Resonant atoms and molecules on the ABB chain at filling 1

Each site of the infinite ABB chain (the pattern A, B, B repeats) holds any number of atoms a and molecules b, with n = n_a + 2n_b. An A site (1/3 of all) has 2 AB bonds, and a B site has 1 AB bond and 1 BB bond.
H = −Σ_AB K_ij − Σ_BB K_ij + Σ u_i, with K_ij = a_i†a_j + ½b_i†b_j + h.c. and u = ¾n(n − 1) + (3/2)n_b − (3/8)(b†a² + h.c.), to which B sites add −½n.
Bound e, the lowest energy per site at mean density ⟨n⟩ = 1.

Bounds and percentage ranges are rounded outwards (lower ends down, upper ends up), and the tail's coefficients down. Gaps and other percentages come from the printed numbers.

Anderson's bound writes H as a sum of overlapping cluster Hamiltonians h, each at least its lowest level. A chemical potential handles the density: replacing u by v = u + 1.2n shifts e by 1.2. Each h conserves N = Σ n, so small N can be diagonalized (levels at or near the minimum are rounded down, to certified floors). For the tail of large N, h is bounded by a sum of one-site floors, since ±K_ij ≤ n_i + n_j, and b†a² + h.c. ≤ 4n_b + ¼n_a(n_a − 1) gives u ≥ −(21/32)n + (21/32)n² before the shift on B.
An AB bond, from A to B, has h = −K₁₂ + ½v₁ + ½v₂. On |0, b⟩, |0, a²⟩, |b, 0⟩, |a, a⟩, |a², 0⟩ it is [2.2, −(3/16)√2, −1/2, 0, 0; −(3/16)√2, 1.45, 0, −√2, 0; −1/2, 0, 2.7, 0, −(3/16)√2; 0, −√2, 0, 0.95, −√2; 0, 0, −(3/16)√2, −√2, 1.95]. For N = 0…4 the lowest levels are 0, −0.533, −0.7315, −0.585, −0.09. For whole n the floor is 0.32812n² − 0.72813n ≥ 0.7n − 1.54378 on A and 0.32812n² − 0.97813n ≥ 0.7n − 2.08131 on B, so h ≥ 0.7N − 3.62509, which is at least −0.1251 from N = 5 on.
A BB bond has h = −K₁₂ + ½(v₁ + v₂). On |b, 0⟩, |a, a⟩, |a², 0⟩ (symmetrized) it is [1.7, 0, −(3/16)√2; 0, 0.7, −2; −(3/16)√2, −2, 1.45]. For N = 0…4 the lowest levels are 0, −0.65, −0.9707, −0.947, −0.576. For whole n the floor is 0.32812n² − 0.97813n ≥ 0.7n − 2.08131 on each end, so h ≥ 0.7N − 4.16262, which is at least −0.6627 from N = 5 on.
So e ≥ −1.2 + 2/3 × (−0.7315) + 1/3 × (−0.9707) ≥ −2.012.

For the star of bonds around an A site, let h be 0.67u + 0.57n at the centre, plus the mean of 0.36u + 0.64n − 1.04K over its 2 AB neighbours. For N = 0…7 the lowest levels are 0, −0.355, −0.559, −0.6351, −0.59, −0.425, −0.144, 0.255. For whole n the floor is 0.43968n² − 0.90969n ≥ 0.3n − 0.77001 on the centre and 0.11812n² − 0.40813n ≥ 0.3n − 1.06131 on each of 2 tips, so h ≥ 0.3N − 2.89263, which is at least −0.4927 from N = 8 on.
For the star of bonds around a B site, let h be 0.62u + 0.63n at the centre, plus 0.165u + 0.38n − 0.48K for its AB neighbour, plus 0.2u + 0.38n − 0.5K for its BB neighbour. For N = 0…6 the lowest levels are 0, −0.371, −0.546, −0.576, −0.476, −0.254, 0.089. For whole n the floor is 0.40687n² − 1.0669n ≥ 0.3n − 1.10632 on the centre, 0.10828n² − 0.20829n ≥ 0.3n − 0.58346 on one tip and 0.13125n² − 0.35125n ≥ 0.3n − 0.7775 on one tip, so h ≥ 0.3N − 2.46728, which is at least −0.3673 from N = 7 on.
The stars add up to H with u replaced by u + 1.33n, so e ≥ −1.33 + 1/3 × (−0.6351) + 2/3 × (−0.576) ≥ −1.926.

Trial states bound e from above. The best Gutzwiller product of one-site states that was found has probabilities P(0), P(1), … ≈ 0.349, 0.458, 0.166, 0.025, 0.002, <0.001, … with |⟨a⟩| = 0.91 and |⟨b⟩| = 0.04 on A, and 0.256, 0.474, 0.225, 0.041, 0.004, <0.001, … with |⟨a⟩| = 1.00 and |⟨b⟩| = 0.05 on B. From its unrounded amplitudes, on-site energy 0.1154 and hopping −1.8849 give e ≤ −1.769. Products of clusters of 2 sites, holding 1/2 of the AB bonds and 1/2 of the BB bonds, give −1.788. Matrix-product states of bond dimension 2, 4, 8 and 12 give −1.828, −1.837, −1.838 and −1.838.

In the table, a cluster's bonds first have equal weights within a class, each with its share of its ends. Then each u, n and bond gets its own weight. The chemical potential is optimized for every entry. Sectors up to the listed N (lower for a row's smaller clusters) are certified one by one, on symmetric states, which hold the lowest level by Perron–Frobenius. Gaps from the reweighted bounds to −1.838 are relative to T = 1.89, the size of the hopping energy in the matrix-product state.
clusters | sites | N ≤ | states in the largest sector | e ≥ (equal) | e ≥ (reweighted) | gap | seconds
bonds | 2, 2 | 18 | 385 | −2.012 | −2.006 | 8.9% | 0.7
stars | 3, 3 | 8 | 294 | −1.930 | −1.926 | 4.7% | 0.5
pairs of adjacent bonds of one class + BB bonds | 3, 2 | 8 | 158 | −1.952 | −1.952 | 6.0% | 0.2
4 consecutive sites | 4, 4 | 13 | 10032 | −1.896 | −1.888 | 2.6% | 4
5 consecutive sites | 5, 5 | 13 | 45760 | −1.880 | −1.870 | 1.7% | 15

Once averaged over the lattice's symmetries, a state has the same ⟨n⟩, ⟨u⟩ and ⟨K⟩ throughout each class, and reweighting exploits that. The optimum of the equally weighted 5 consecutive sites has these uncertified averages:
part | averages | its best share of the class's u or K
α: 1 B site of degree 1 | ⟨n⟩ = 1.04, ⟨u⟩ = −0.14 | <0.01
β: 1 A site of degree 2 | ⟨n⟩ = 0.90, ⟨u⟩ = 0.31 | 0.11
γ: 1 B site of degree 2 | ⟨n⟩ = 1.08, ⟨u⟩ = −0.07 | 0.12
δ: 1 B site of degree 2 | ⟨n⟩ = 1.09, ⟨u⟩ = −0.08 | 0.09
ε: 1 A site of degree 1 | ⟨n⟩ = 0.89, ⟨u⟩ = 0.27 | 0.03
1 AB bond α–β | ⟨K⟩ = 1.87 | 0.03
1 AB bond β–γ | ⟨K⟩ = 1.87 | 0.09
1 BB bond γ–δ | ⟨K⟩ = 2.05 | 0.23
1 AB bond δ–ε | ⟨K⟩ = 1.91 | 0.05
ζ: 2 B sites of degree 1 | ⟨n⟩ = 1.03, ⟨u⟩ = −0.13 | 0.14
η: 2 B sites of degree 2 | ⟨n⟩ = 1.05, ⟨u⟩ = −0.09 | 0.65
κ: 1 A site of degree 2 | ⟨n⟩ = 0.86, ⟨u⟩ = 0.29 | 0.86
2 BB bonds ζ–η | ⟨K⟩ = 2.01 | 0.77
2 AB bonds η–κ | ⟨K⟩ = 1.81 | 0.83
After reweighting, ⟨u⟩ = −0.09 on B sites, ⟨u⟩ = 0.31 on A sites, ⟨K⟩ = 1.85 on AB bonds and ⟨K⟩ = 2.03 on BB bonds. Leaving the weights of n, of u or of the bonds unoptimized gives −1.873, −1.877 or −1.877. With all weights free, also making equivalent sites agree on every P(n) up to n = 4 adds nothing visible. Thus −1.870 ≤ e ≤ −1.838, and the Gutzwiller bound is too high by 3.6% to 5.4% of T.

With the hopping scaled by s, using reweighted stars:
s | e ≥ | Gutzwiller e ≤
1/4 | −0.556 | −0.466
1/2 | −0.981 | −0.859
3/4 | −1.447 | −1.304
5/4 | −2.412 | −2.244
3/2 | −2.902 | −2.726
2 | −3.888 | −3.700
As e is concave in s, the true hopping energy at s = 1 is at least (−3.888 + 1.838)/1 = −2.05 and at most (−1.838 + 0.981)/0.5 = −1.714.